Order of two Bloch levels at Γ in a hexagonal lattice with space group P6̄

A particle in the infinite continuum has H = −∇² + V, with

V = −0.2 C₁ + 0.1 C₂ − 0.05 C₃
C₁ = cos z
C₂ = [sin x − sin y − sin(x − y)] cos z
C₃ = sin(2x − y) − sin(x − 2y) − sin(x + y)

The coordinates are the phases bᵢ·r of the cell's reciprocal basis, so ∇² = ∂x² + ∂x∂y + ∂y² + 0.5∂z², with energies in units of ħ²b₁²/2m. Reciprocal vectors G = (h, j, l) have integer entries, and |G|² = h² + hj + j² + 0.5l².

At Bloch vector k = (0, 0, 0), sector A is odd under (x, y, z) → (−x + y, −x, −z). Sector B is even under (−x + y, −x, −z). Bound their lowest levels, E_A and E_B, and Δ = E_B − E_A.

Bounds and percentage ranges are rounded outwards (lower limits down, upper ones up). Percentages and bounds on Δ come from the printed numbers.

Term by term V ≥ −(0.2×1 + 0.1×3 + 0.05×3) = −0.65, and subdividing the cell proves V ≥ v = −0.46.

Sector A has symmetrized waves of kinetic energy 0.5, 1.5, 1.5, …, of which eight are needed.

function | kinetic energy t | mean square
f₁ = sin z | 0.5 | 1/2
f₂ = [sin x − sin y − sin(x − y)] sin z | 1.5 | 3/4
f₃ = sin 2z | 2 | 1/2
f₄ = [sin x − sin y − sin(x − y)] sin 2z | 3 | 3/4
f₅ = [sin(2x − y) − sin(x − 2y) − sin(x + y)] sin z | 3.5 | 3/4
f₆ = sin 3z | 4.5 | 1/2
f₇ = [sin(2x − y) − sin(x − 2y) − sin(x + y)] sin 2z | 5 | 3/4
f₈ = [sin x − sin y − sin(x − y)] sin 3z | 5.5 | 3/4

C₁f₁ = (1/2) f₃
C₂f₁ = (1/2) f₄
C₃f₁ = f₅
Vf₁ = −0.1 f₃ + 0.05 f₄ − 0.05 f₅
C₁f₃ = (1/2) f₁ + (1/2) f₆
C₂f₃ = (1/2) f₂ + (1/2) f₈
C₃f₃ = f₇
Vf₃ = −0.1 f₁ + 0.05 f₂ − 0.1 f₆ − 0.05 f₇ + 0.05 f₈

So f₁ has energy θ = 0.5, and squared couplings (after normalization) w₃ = 0.1² = 0.01, w₄ = 0.05²×(3/2) = 0.00375 and w₅ = 0.05²×(3/2) = 0.00375. Orthogonal to f₁ and f₃, H ≥ t + v ≥ 1.5 − 0.46 = 1.04. So E = 0.49 is a lower bound if the Schur complement of H − E on f₁ and f₃ is nonnegative. Each other function lowers that by at most the product of its couplings over t + v − E, which leaves 1/2 × [[a, b], [b, c]], with
a = 0.01 − 0.00375/2.05 − 0.00375/2.55 ≥ 0.0067
c = 1.51 − 0.00375/0.55 − 0.01/3.55 − 0.00375/4.05 − 0.00375/4.55 ≥ 1.49861
b = −0.1
As a > 0 and ac ≥ b², E_A ≥ 0.49. From above, f₁ + u f₃ has energy (0.5 − 0.2 u + 2 u²)/(1 + u²), and u = 0.066 gives E_A ≤ 0.4934.

Sector B starts at t = 0, 0.5, 1, …, of which eight are needed.

function | t | mean square
g₁ = 1 | 0 | 1
g₂ = cos z | 0.5 | 1/2
g₃ = sin x − sin y − sin(x − y) | 1 | 3/2
g₄ = [sin x − sin y − sin(x − y)] cos z | 1.5 | 3/4
g₅ = cos 2z | 2 | 1/2
g₆ = sin(2x − y) − sin(x − 2y) − sin(x + y) | 3 | 3/2
g₇ = [sin x − sin y − sin(x − y)] cos 2z | 3 | 3/4
g₈ = [sin(2x − y) − sin(x − 2y) − sin(x + y)] cos z | 3.5 | 3/4

C₁g₁ = g₂
C₂g₁ = g₄
C₃g₁ = g₆
Vg₁ = −0.2 g₂ + 0.1 g₄ − 0.05 g₆
C₁g₂ = (1/2) g₁ + (1/2) g₅
C₂g₂ = (1/2) g₃ + (1/2) g₇
C₃g₂ = g₈
Vg₂ = −0.1 g₁ + 0.05 g₃ − 0.1 g₅ + 0.05 g₇ − 0.05 g₈

Here θ = 0, and w₂ = 0.2²/2 = 0.02, w₄ = 0.1²×(3/4) = 0.0075 and w₆ = 0.05²×(3/2) = 0.00375. Keeping g₁ and g₂, with E = −0.047 below 1 − 0.46:
a = 0.047 − 0.0075/1.087 − 0.00375/2.587 ≥ 0.0386
c = 0.2735 − 0.00375/0.587 − 0.005/1.587 − 0.001875/2.587 − 0.001875/3.087 ≥ 0.2626
b = −0.1
As a > 0 and ac ≥ b², E_B ≥ −0.047. From above, g₁ + u g₂ has energy (−0.2 u + 0.25 u²)/(1 + 0.5 u²), and u = 0.37 gives E_B ≤ −0.037.

So far −0.5404 ≤ Δ ≤ −0.527, which already puts B lower. Now let P project on a sector's n functions of least kinetic energy, listed above or not. Ritz's upper bound ignores the rest. Schur's lower bound keeps the couplings to them, but lowers V to −0.46 among them. Aronszajn's lowers W = V + 0.46 ≥ 0 to WP(PWP)⁻¹PW, and also bounds the second level, which Temple's inequality needs.

sector | n | Ritz (upper) | Schur | Aronszajn | Temple | (upper − best lower)/splitting | time
A | 1 | 0.500 | 0.487 | 0.487 | 0.467 | 2.4% | 4 ms
A | 3 | 0.500 | 0.487 | 0.487 | 0.481 | 2.4% | 4 ms
A | 8 | 0.490591 | 0.490552 | 0.490552 | 0.490435 | 0.0073% | 4 ms
A | 23 | 0.49055665 | 0.49055610 | 0.49055611 | 0.49055217 | 0.00010% | 5 ms
B | 1 | 0.00 | −0.13 | −0.11 | −0.18 | 21% | 3 ms
B | 4 | −0.0377 | −0.0468 | −0.0462 | −0.0600 | 1.6% | 3 ms
B | 11 | −0.04437 | −0.04450 | −0.04450 | −0.04508 | 0.024% | 4 ms
B | 28 | −0.0444828 | −0.0444845 | −0.0444845 | −0.0445029 | 0.00032% | 6 ms

Hence −0.53504115 ≤ Δ ≤ −0.53503891, and B is lower. Among all the levels at this k (uncertified), E_A is band 2 and E_B is band 1.

First-order perturbation theory gives Δ = −0.5. Second order gives 0.5 − 0.01/1.5 − 0.00375/2.5 − 0.00375/3 ≈ 0.490583 for A, which is provably too high, by 0.0049% to 0.0051% of |Δ|. For B it gives 0 − 0.02/0.5 − 0.0075/1.5 − 0.00375/3 ≈ −0.046250, which is provably too low, by about 0.33% of |Δ|.

Against E_B ≈ −0.0444843 (from a more precise calculation), at n = 11 the Ritz value, −0.0443782, is 0.0001061 too high and the Schur bound, −0.0444997, is 0.0000154 too low. The omitted part of the state has mean kinetic energy 3.6 and mean potential −0.01 (uncertified), where the bound assumes −0.46. Giving every omitted function the least of their kinetic energies, 3.5, makes the Schur bound −0.0445042, which multiplies its error by 1.3. Using the floor −0.65 instead makes the Schur bound −0.0445076, which multiplies its error by 1.5.